A triangle in the magnetic field B = 6

The vertices are (0, 0), (4, 2) and (2, 3). Bound the lowest eigenvalue λ₁ of the continuum (−i∇ − A)², with curl A = B and hard walls.

Bounds, including that on |A|, are rounded outwards (lower ones down, upper ones up). Percentages come from the printed bounds.

The flux is 6×4/2π = 3.82 quanta. Take A = B(0.3x − 0.7y + 0.8, 0.3x − 0.3y − 0.1).

corner | A/B | squared
(0, 0) | (0.8, −0.1) | 0.65
(4, 2) | (0.6, 0.5) | 0.61
(2, 3) | (−0.7, −0.4) | 0.65

So |A| ≤ 0.807B, and by the triangle inequality no √λₙ moves faster than 0.807 per unit of B. If the bound so carried for level n exceeds Ritz value n − 1, Lehmann–Goerisch restores tight lower bounds below n. Each step thus spends at least one level. At B = 0, where Lehmann–Goerisch starts the chain from Liu's bound on a higher level, 6.7786 ≤ λ₁ ≤ 6.7787. Each row carries one bound to the next field, checks it against the Ritz value below it, and encloses λ₁ there.

at the old B | new B | carried bound | Ritz | λ₁
λ₂₉ ≥ 116.0 | 0.05 | (√116.0 − 0.04035)² ≥ 115.1 | λ₂₈ ≤ 113.2 | 6.778 to 6.779
λ₂₆ ≥ 105.3 | 0.1 | (√105.3 − 0.04035)² ≥ 104.4 | λ₂₅ ≤ 101.1 | 6.779 to 6.780
λ₂₄ ≥ 96.87 | 0.15 | (√96.87 − 0.04035)² ≥ 96.07 | λ₂₃ ≤ 94.19 | 6.779 to 6.780
λ₂₁ ≥ 87.75 | 0.2 | (√87.75 − 0.04035)² ≥ 86.99 | λ₂₀ ≤ 84.74 | 6.780 to 6.781
λ₂₀ ≥ 83.90 | 0.3 | (√83.90 − 0.0807)² ≥ 82.42 | λ₁₉ ≤ 79.87 | 6.782 to 6.783
λ₁₉ ≥ 79.06 | 0.4 | (√79.06 − 0.0807)² ≥ 77.63 | λ₁₈ ≤ 75.62 | 6.786 to 6.787
λ₁₈ ≥ 74.85 | 0.55 | (√74.85 − 0.12105)² ≥ 72.77 | λ₁₇ ≤ 71.48 | 6.792 to 6.793
λ₁₆ ≥ 69.82 | 0.9 | (√69.82 − 0.28245)² ≥ 65.17 | λ₁₅ ≤ 64.00 | 6.816 to 6.817
λ₁₅ ≥ 63.67 | 1.05 | (√63.67 − 0.12105)² ≥ 61.75 | λ₁₄ ≤ 60.99 | 6.829 to 6.830
λ₁₄ ≥ 60.45 | 1.2 | (√60.45 − 0.12105)² ≥ 58.58 | λ₁₃ ≤ 57.65 | 6.845 to 6.846
λ₁₃ ≥ 57.41 | 1.35 | (√57.41 − 0.12105)² ≥ 55.59 | λ₁₂ ≤ 55.01 | 6.863 to 6.864
λ₁₂ ≥ 54.60 | 1.8 | (√54.60 − 0.36315)² ≥ 49.36 | λ₁₁ ≤ 48.95 | 6.928 to 6.929
λ₁₁ ≥ 48.68 | 2 | (√48.68 − 0.1614)² ≥ 46.45 | λ₁₀ ≤ 46.08 | 6.963 to 6.964
λ₁₀ ≥ 45.87 | 2.3 | (√45.87 − 0.2421)² ≥ 42.64 | λ₉ ≤ 42.22 | 7.023 to 7.024
λ₉ ≥ 42.09 | 2.75 | (√42.09 − 0.36315)² ≥ 37.50 | λ₈ ≤ 37.25 | 7.127 to 7.128
λ₈ ≥ 37.16 | 2.9 | (√37.16 − 0.12105)² ≥ 35.69 | λ₇ ≤ 35.31 | 7.166 to 7.167
λ₇ ≥ 35.25 | 3.45 | (√35.25 − 0.44385)² ≥ 30.17 | λ₆ ≤ 29.71 | 7.325 to 7.326
λ₆ ≥ 29.68 | 3.9 | (√29.68 − 0.36315)² ≥ 25.85 | λ₅ ≤ 25.72 | 7.474 to 7.475
λ₅ ≥ 25.68 | 4.3 | (√25.68 − 0.3228)² ≥ 22.51 | λ₄ ≤ 22.07 | 7.622 to 7.623
λ₄ ≥ 22.05 | 4.95 | (√22.05 − 0.52455)² ≥ 17.39 | λ₃ ≤ 17.09 | 7.889 to 7.890
λ₃ ≥ 17.07 | 5.7 | (√17.07 − 0.60525)² ≥ 12.43 | λ₂ ≤ 12.26 | 8.239 to 8.240
λ₂ ≥ 12.24 | 6 | (√12.24 − 0.2421)² ≥ 10.60 | λ₁ ≤ 8.392 | 8.39168 to 8.39172

After 22 steps with 526 quintic functions (6.3 s), 8.39168 ≤ λ₁ ≤ 8.39172, a width of 0.0025% of the magnetic shift, which is about 8.39172 − 6.7786 = 1.61312. The Landau bound λ₁ ≥ B reaches 71% of λ₁, and the diamagnetic bound, which is the field-free 6.7786, reaches 81%. Uncertified, the field-free state has the position covariance C ≈ [0.138, 0.0428; 0.0428, 0.100], so its shift B² det C/tr C ≈ 1.81 in the best linear gauge is 1.12 times the true one.